A renormalized lower bound for a spin-½ chain with XXX, ZXZ, XZ and ZX terms

Each site n ∈ ℤ has a spin ½, with Pauli matrices Xₙ, Yₙ, Zₙ, and

H = Σₙ [−XₙXₙ₊₁Xₙ₊₂ − 2 ZₙXₙ₊₁Zₙ₊₂ + 0.5 (XₙZₙ₊₁ + ZₙXₙ₊₁)].

Bound the ground-state energy per site, e, by consistent marginals that a matrix-product tensor compresses.

Bounds are rounded outwards (lower ones down, upper ones up). Gaps come from the printed numbers.

Take the matrix-product state with A(↑) = [[2, −3], [3, −6]] and A(↓) = [[7, 2], [−2, −1]]. On the entries 11, 12, 22 of a symmetric M, its transfer map M → ΣAMAᵀ is [[53, 16, 13], [−8, −32, 16], [13, −32, 37]], with leading eigenvalue 60.25. Contracting with the left and right fixed points [[0.646, −0.005], [−0.005, 0.354]] and [[0.646, 0.005], [0.005, 0.354]] (shown rounded) gives ⟨XₙXₙ₊₁Xₙ₊₂⟩ = 0.0184, ⟨ZₙXₙ₊₁Zₙ₊₂⟩ = 0.9105, ⟨XₙZₙ₊₁⟩ = −0.3720 and ⟨ZₙXₙ₊₁⟩ = −0.3720, so e ≤ −2.2114. Bond dimension χ = 48 gives e ≤ −2.2826. The best product state found has −1.5985, which puts the correlation energy at about 0.6841. Gaps to −2.2826, in brackets below, are fractions of that.

Minimizing the energy over density matrices of a window whose left and right marginals agree gives e ≥ −3.072 on 3 sites (115%), −2.419 on 4 (20%), −2.335 on 5 (7.7%), −2.334 on 6 (7.5%) and −2.2858 on 7 (0.47%), the last in 3 s.

Beyond six sites, keep only ω = (1⊗W⊗1)ρ(1⊗W⊗1)ᵀ, of side 4χ², where W sends the inner spins to the product of their matrices: ↑↑ → [[−5, 12], [−12, 27]], ↑↓ → [[20, 7], [33, 12]], ↓↑ → [[20, −33], [−7, 12]], ↓↓ → [[45, 12], [−12, −3]], and so on. If R and L multiply in one more spin's matrix on the right and on the left, the next length's ω′ ⪰ 0 has tr_right ω′ = (1⊗R)ω(1⊗R)ᵀ and tr_left ω′ = (L⊗1)ω(L⊗1)ᵀ. The true state meets all these conditions whatever the tensor, so each entry below is a lower bound on e. A column ends when it stalls, closes the gap or grows costly.

sites | side of ρ | the tensor above | a χ = 3 tensor with energy −2.261 | a χ = 4 tensor with energy −2.271
8 | 256 | −2.2897 (1.0%), 0.3 s | −2.2872 (0.67%), 0.8 s | −2.2856 (0.44%), 4 s
12 | 4096 | −2.2892 (0.96%), 0.5 s | −2.2861 (0.51%), 2 s | −2.2845 (0.28%), 14 s
16 | 65536 | −2.2892 (0.96%), 0.8 s | −2.2860 (0.50%), 3 s | −2.2844 (0.26%), 26 s
24 | 2²⁴ | not run | −2.2860 (0.50%), 5 s | −2.2844 (0.26%), 48 s

Compression leaves a gap of 0.0018 at best in this table, 1.8 times smaller than the 0.0032 of seven full sites. A random χ = 2 tensor gives −2.329 (6.8%) on 12 sites. Altogether −2.2844 ≤ e ≤ −2.2826. The lower bound comes from the table's entry for 24 sites and χ = 4, and the upper from the state with χ = 48, by separate certificates that are not printed.

uncertified mean | optimum on 24 sites, χ = 4 | a trial state of large χ
XₙXₙ₊₁Xₙ₊₂ | 0.1463 | 0.1410
ZₙXₙ₊₁Zₙ₊₂ | 0.8784 | 0.8787
XₙZₙ₊₁ | −0.3812 | −0.3842
ZₙXₙ₊₁ | −0.3812 | −0.3842